Rydberg blockade on a king's graph with vacancies (16 atoms), at detuning Δ = 1.5

16 atoms sit on a square grid of spacing 1 (dots are empty):
  1  2  3  4  5
  6  7  .  8  9
 10 11  .  . 12
 13  . 14 15 16
A radius of 1.6 blockades 30 pairs. No such pair may be doubly excited. In units of half the Rabi frequency, H = −Σ σˣᵢ − Δk on the allowed configurations, where k counts excited atoms and Δ = 1.5. Bound the lowest energy E₀.

Bounds, including those on Hψ/ψ, ⟨k⟩ and the cliques' levels, are rounded outwards (lower ones down, upper ones up). Widths come from the printed bounds.

Keeping the blockade only inside the cliques {1,2,6,7}, {3}, {4,5,8,9}, {10,11,13}, {12,15,16}, {14} enlarges the space, which can only lower the energy. Each clique is then a superatom whose drive grows as √size, with lowest level −(1.5 + √(2.25 + 4×4))/2 > −2.887, −(1.5 + √(2.25 + 4×3))/2 > −2.638 and −(1.5 + √(2.25 + 4×1))/2 = −2, so E₀ ≥ −2×2.887 − 2×2.638 − 2×2 = −15.05.

Off-diagonal elements are ≤ 0, so E₀ ≥ min Hψ/ψ for any ψ > 0 (Barta). The N(k) configurations with k excitations leave at most F(k) atoms free to be excited. Take ψ = 0.88ᵏ. Then Hψ/ψ (last column) is lowest for an excited set that leaves the most free:
k | N | such a set | its free atoms | F | −k/0.88 − 1.5k − 0.88F ≥
0 | 1 | {} | {1…16} | 16 | −14.08
1 | 16 | {13} | {1…9,12,14,15,16} | 13 | −14.08
2 | 90 | {13,14} | {1…9,12,16} | 11 | −14.96
3 | 216 | {13,14,16} | {1…9} | 9 | −15.83
4 | 219 | {1,10,14,16} | {3,4,5,8,9} | 5 | −14.95
5 | 80 | {1,3,5,10,14} | {12,16} | 2 | −14.95
6 | 9 | {1,3,5,10,12,14} | {} | 0 | −15.82
So this ψ gives E₀ ≥ −15.83. From above, ψ = 1.2ᵏ weights the rows by N×1.44ᵏ ≈ 1, 23.0, 187, 645, 942, 495, 80.2. The unrounded weights give ⟨k⟩ ≥ 3.816, so E₀ ≤ −(1.5 + 2/1.2)⟨k⟩ ≤ −12.08.

Now let ψ be any function of k. Barta gives E₀ ≥ −15.19 if every ratio r(k) = ψ(k+1)/ψ(k) has F(k)r(k) ≤ 15.19 − 1.5k − k/r(k−1). Rounding each down:
  r(0) = 15.19/16 → 0.949375
  r(1) = (15.19 − 1.5 − 1/0.949375)/13 → 0.972051
  r(2) = (15.19 − 3 − 2/0.972051)/11 → 0.921135
  r(3) = (15.19 − 4.5 − 3/0.921135)/9 → 0.825905
  r(4) = (15.19 − 6 − 4/0.825905)/5 → 0.869365
  r(5) = (15.19 − 7.5 − 5/0.869365)/2 → 0.969337
and finally 15.19 − 9 − 6/0.969337 ≈ 0.00020 ≥ 0. This is a tridiagonal eigenproblem with squared off-diagonals (k+1)F(k) = 16, 26, 33, 36, 25, 12. Rayleigh's upper bound replaces F(k) by its mean (k+1)N(k+1)/N(k), giving 16, 2²×90/16 ≈ 22.5, 3²×216/90 ≈ 21.6, 4²×219/216 ≈ 16.2, 5²×80/219 ≈ 9.13, 6²×9/80 ≈ 4.05.

Barta's and Rayleigh's bounds, each optimized separately, with parameters counted after symmetry and widths relative to the 4.1867 that driving provably gains below −9:
  ψ(k), from the two tridiagonal eigenvalues (6 parameters): [−15.1900, −12.2132], 71%
  a factor per excited atom (16 parameters): [−14.1996, −13.1407], 25%
  × a function of k (21 parameters): [−13.9564, −13.1454], 19%
  × a factor per free atom (33 parameters, 0.3 s): [−13.3451, −13.1827], 3.9%
  × pair factors at distance 2 in the blockade graph (54 parameters, 0.6 s): [−13.3094, −13.1836], 3.0%
  eigenvector (all 631 configurations): [−13.1868, −13.1867]

Eigenvectors also give E₀ ≥ −12.1309 at Δ = 1.25 and −14.31 at 1.75. By concavity in Δ, the ground state's ⟨k⟩ lies between 4(13.1867 − 12.1309) = 4.2232 and 4(14.31 − 13.1867) = 4.4932.